Casimir inequalities for the spin-(3/2, ½) Heisenberg comb

Each cell n ∈ ℤ has spins aₙ and bₙ of lengths 3/2 and ½ (ħ = 1), and

H = Σₙ [aₙ·aₙ₊₁ − 2 aₙ·bₙ].

Bound the ground-state energy per cell, e, in exact rationals by adding angular momenta.

Bounds and percentage ranges are rounded outwards (lower ends down, upper ends up), but a fraction's decimal after ≈ is rounded to the nearest. The gap and percentages come from the printed bounds.

Averaged over n, let x = ⟨aₙ·aₙ₊₁⟩ and y = ⟨aₙ·bₙ⟩, so that e = x − 2y. A block here is two groups of spins, with one coupling inside each and one between them. The pairs in a group of total length A add up to [A(A + 1) − Σs(s + 1)]/2, and groups of lengths A ≥ B have a scalar product in [−B(A + 1), AB]. A block's lowest level is a linear inequality on the means, and a linear program combines these.

Single bonds give x ≥ −15/4 and y ≤ 3/4, so e ≥ −15/4 − 3/2 = −21/4 = −5.25.

Blocks of three spins:
- a₂·(a₁ + a₃) ≥ −3/2×(3 + 1), so x ≥ −3 (the last optimum had −15/4).
Then e = x − 2y ≥ −3 − 3/2 = −9/2 = −4.5. An optimal point is x = −3, y = 3/4. Such blocks of four, five or six gain nothing in x and y alone.

All two-group blocks of up to six among seven consecutive spins (ordered a₁, b₁, a₂, …), with 10 unknowns, stay at −9/2.

From above, take products of blocks in which two groups at full length are coupled to their least total spin. The projection theorem gives the moments, and a bond between blocks has their product. Periods of 1, 2, 3 and 4 cells were searched.
- Single spins, repeated every two cells: point a₁, b₁ up and a₂, b₂ down. Then x = −9/4 and y = 3/4, so e ≤ −15/4 = −3.75.
- Pairs: nothing lower was found.
- Up to five spins, repeated every four cells: couple a₂ + b₂ + a₄ + b₄ (spin 4) with a₃ to total spin 5/2, pointing down, so that, for example, ⟨a₂·a₃⟩ = −45/16, ⟨b₂·a₃⟩ = −15/16, ⟨aᶻ₂⟩ = −75/56, ⟨bᶻ₂⟩ = −25/56 and ⟨aᶻ₃⟩ = 15/14; point a₁, b₁, b₃ up. Then x = (−2×225/112 − 2×45/16)/4 = −135/56 and y = (3×3/4 + 15/28)/4 = 39/56, so e ≤ −213/56 ≈ −3.8036.

Numerically, locally translation-invariant density matrices on 8 spins certify e ≥ −4.333 (1 s for the best cluster tried), and a matrix-product state of bond dimension 32 certifies e ≤ −4.210 (0.8 s). The gap between the rational bounds −9/2 and −213/56 is 0.696, about 17% of |e| ≈ 4.210. By the numerical bounds, the rational lower bound's own error is 23 to 42% of that gap.

The matrix-product state has x = −2.7357 and y = 0.7376 (uncertified). Its excess over −9/2, which includes its own error, is the sum of each inequality's slack times its multiplier:

inequality | slack | multiplier | product
x ≥ −3 | 0.2643 | 1 | 0.2643
y ≤ 3/4 | 0.0124 | 2 | 0.0248

These products, from the rounded means, add up to 0.2891.